Is there a complete gap above band 2 of a rectangular lattice with plane group p2mg?

An atom in the infinite continuum has H = −∇² + V with

V = −1.5 sin x sin y + 0.6 cos 2x cos y.

The coordinates are the phases bᵢ·r of the cell's reciprocal basis, so ∇² = ∂x² + 0.75∂y², with energies in units of ħ²b₁²/2m. Reciprocal vectors G = (h, j) have integer entries, and |G|² = h² + 0.75j². Bound Δ = min E₃(k) − max E₂(k), over the whole Brillouin zone of the primitive cell.

Bounds are rounded outwards (lower ones down, upper ones up), and squared distances are rounded up. Percentages and bounds on Δ come from the printed numbers, unless marked “before rounding” or “by slope”.

Term by term V ≥ −(1.5×1 + 0.6×1) = −2.1, and subdividing the cell proves V ≥ v = −1.62. Treated as separate oscillators (uncertified), the wells give Δ ≈ 1.6.

well at (in units of π) | per primitive cell | V | curvatures κ | quanta √(2κ) | lowest level
(1/2, 0.38) | 2 | −1.62 | 1.21, 2.28 | 1.56, 2.14 | 0.23

Symmetry and time reversal leave 1/4 of the zone, a quadrilateral with corners Γ = (0, 0), Y = (0, 1/2), X = (1/2, 0) and S = (1/2, 1/2), where |k|² ≤ 7/16. Plane waves up to a cutoff give upper bounds. On the rest H(k) ≥ d(G) = (|G| − |k|max)² − 1.62. If every d exceeds 0.9, subtracting Σ V|G⟩⟨G|V/(d − 0.9) over them (Schur) gives a lower matrix, whose levels below 0.9 are lower bounds at every k. Where a coarse search puts the edges, the two matrices give:

G² up to | waves | least d | E₂ at Γ | E₃ at S
3 | 11 | (√4 − 0.661)² − 1.62 ≈ 0.2 | ≤ 0.103, no lower bound | ≤ 0.648, no lower bound
6.75 | 23 | (√7 − 0.661)² − 1.62 ≈ 2.3 | [−0.001, 0.033] | [0.544, 0.590]
13 | 51 | (√15.75 − 0.661)² − 1.62 ≈ 9.3 | [0.02463, 0.02476] | [0.58093, 0.58118]
27 | 95 | (√27.75 − 0.661)² − 1.62 ≈ 19.6 | [0.024687, 0.024688] | [0.581016, 0.581017]

With 95 waves, the symmetry points and corners show that Δ ≤ 0.582 − 0.024 = 0.558:

k | levels for V = 0 | lower bands, roughly | E₂ | E₃
Γ | 0, 3/4 (×2) | −0.32 | [0.024, 0.025] | [0.628, 0.629]
Y | 3/16 (×2), 19/16 (×4) | −0.19 | [−0.182, −0.181] | [0.838, 0.839]
X | 1/4 (×2), 1 (×4) | −0.16 | [−0.163, −0.162] | [0.835, 0.836]
S | 7/16 (×4) | −0.14 | [−0.142, −0.141] | [0.581, 0.582]

In between, use that H(k) − |k|² is affine in k. Cut the domain into six cells and freeze the two lowest states of each centre. Their top Ritz value is at least E₂ and convex in k, so the corners prove E₂ ≤ 0.086:

corners | top Ritz value there
Γ, (0, 1/4), (1/4, 1/4) | 0.084, −0.028, −0.032
Γ, (1/4, 0), (1/4, 1/4) | 0.086, −0.006, −0.033
(0, 1/4), Y, (1/4, 1/4) | −0.039, −0.154, −0.020
(1/4, 0), X, (1/4, 1/4) | −0.017, −0.117, −0.015
(1/4, 1/4), Y, S | −0.047, −0.106, −0.047
(1/4, 1/4), X, S | −0.032, −0.085, −0.063

For E₃, cut the domain afresh, and in each cell add to the lower matrix a large multiple of the projector on the centre's two lowest states. That has rank two, so the least eigenvalue μ is still at most E₃. For any point c, μ − |k − c|² is concave in k, so its least value at the corners bounds the whole cell. With rounded entries this gives E₃ ≥ 0.521:

corners | μ there | c | squared distance to c | least difference
Γ, Y, (1/4, 1/4) | 0.538, 0.798, 0.618 | (0.03, 0.03) | 0.002, 0.167, 0.085 | 0.533
Γ, X, (1/4, 1/4) | 0.615, 0.793, 0.607 | (0.13, 0.13) | 0.030, 0.150, 0.026 | 0.581
(1/4, 1/4), Y, (1/4, 1/2) | 0.592, 0.833, 0.674 | (1/4, 1/4) | 0, 0.110, 0.047 | 0.592
(1/4, 1/4), (1/4, 1/2), S | 0.631, 0.665, 0.526 | S | 0.110, 0.063, 0 | 0.521
(1/4, 1/4), X, (1/2, 1/4) | 0.585, 0.809, 0.653 | (1/4, 1/4) | 0, 0.110, 0.063 | 0.585
(1/4, 1/4), (1/2, 1/4), S | 0.631, 0.641, 0.531 | (0.49, 0.49) | 0.101, 0.044, 0.001 | 0.530

Conversely, E₂ ≥ 0.0246875 at Γ and E₃ ≤ 0.5808049 at about (0.489, 0.500), found by the bisection below, so Δ ≤ 0.5561174. The slack is the distance to that, as a share of its size. Now bisect the worst cell repeatedly, each half keeping its parent's bound if that is better. Here the corner values and distances aren't rounded. For comparison, the last column uses only that √(E + 1.62) has slope at most 1 in k, with at least as many cells.

cells | max E₂ ≤ | min E₃ ≥ | Δ ≥ | slack | time | Δ ≥, by slope
2 + 2 | 0.204 | 0.365 | 0.161 | 71% | 23 ms | −1.258
6 + 6 | 0.086 | 0.526 | 0.440 | 21% | 0.1 s | −0.579
24 + 24 | 0.02484 | 0.58070 | 0.55586 | 0.046% | 0.4 s | 0.076
100 + 100 | 0.0246878 | 0.5808035 | 0.5561157 | 0.00031% | 1.7 s | 0.379

So 0.5561157 ≤ Δ ≤ 0.5561174, and the gap is complete. Before rounding, the cutoff's uncertainty in the two levels behind the upper bound makes up 84% of this interval. Discarding the cells whose bounds rule them out puts the maximum within 0.00098 of Γ and the minimum within 0.004 of (0.489, 0.5), up to symmetry, so the gap is indirect. The oscillator estimate is about 2.9 times the gap.

The same proof at other depths gives:

V scaled by | max E₂ | min E₃ | Δ
0.25 | [0.643, 0.644] | [0.516, 0.517] | [−0.128, −0.126]
0.5 | [0.455, 0.456] | [0.566, 0.567] | [0.110, 0.112]
0.75 | [0.246, 0.247] | [0.587, 0.588] | [0.340, 0.342]
1 | [0.0246875, 0.0246878] | [0.5808035, 0.5808049] | [0.5561157, 0.5561174]

The gap opens between 0.25 and 0.5 times this depth.